A sum of squares for two coupled anharmonic coordinates

(a) A particle in two dimensions has H = −∇² + V with V = x⁴/2 + x²y²/2 + 4y² (ħ²/2m = 1). E₀ is its lowest energy. Enclose E₀ between a sum of squares and a Gaussian.
(b) As in (a), with V = 9x⁴ + x²y²/2 + 4y².

Bounds are rounded outwards (lower ones down, upper ones up). Gaps and percentages come from the rounded numbers as printed.

(a) For any real vector field W, H = ΣAᵢ†Aᵢ + U with Aᵢ = ∂ᵢ + Wᵢ and U = V + div W − |W|². So E₀ ≥ min U.

W = (x, y) has div W = 2 and |W|² = x² + y², so
  U = x⁴/2 + x²y²/2 − x² + 3y² + 2
    = (1/2)(x² − 1)² + x²y²/2 + 3y² + 3/2
and E₀ ≥ 3/2 = 1.5.

W = (2x/3, 2y) has div W = 8/3 and |W|² = 4x²/9 + 4y², so
  U = x⁴/2 + x²y²/2 − 4x²/9 + 8/3
    = (1/2)(x² − 4/9)² + x²y²/2 + 208/81
and E₀ ≥ 208/81 > 2.56.

Upper bound. Let ψ² be Gaussian with variances (α, β) and mean 0, so that its kinetic energy is 1/(4α) + 1/(4β). Here ⟨V⟩ = 3α²/2 + αβ/2 + 4β. With α = 1/2 and β = 1/4, E₀ ≤ (1/2 + 1) + (3/8 + 1/16 + 1) = 47/16 < 2.94.

So 2.56 ≤ E₀ ≤ 2.94, a gap of 13% of the zero-point energy. Numerically (uncertified) E₀ ≈ 2.896. On the same scale the lower bounds 1.50 and 2.56 miss it by 48% and 12%, and the upper by 1.5%.

(b) W = (2x, 2y) has div W = 4 and |W|² = 4x² + 4y², so
  U = 9x⁴ + x²y²/2 − 4x² + 4
    = 9(x² − 2/9)² + x²y²/2 + 32/9
and E₀ ≥ 32/9 > 3.555.

Upper bound. Here ⟨V⟩ = 27α² + αβ/2 + 4β. With α = 1/6 and β = 1/4, E₀ ≤ (3/2 + 1) + (3/4 + 1/48 + 1) = 205/48 < 4.271.

So 3.555 ≤ E₀ ≤ 4.271, a gap of 17% of the zero-point energy. Numerically (uncertified) E₀ ≈ 4.2272. On the same scale the lower bound misses it by 16%, and the upper by 1.0%.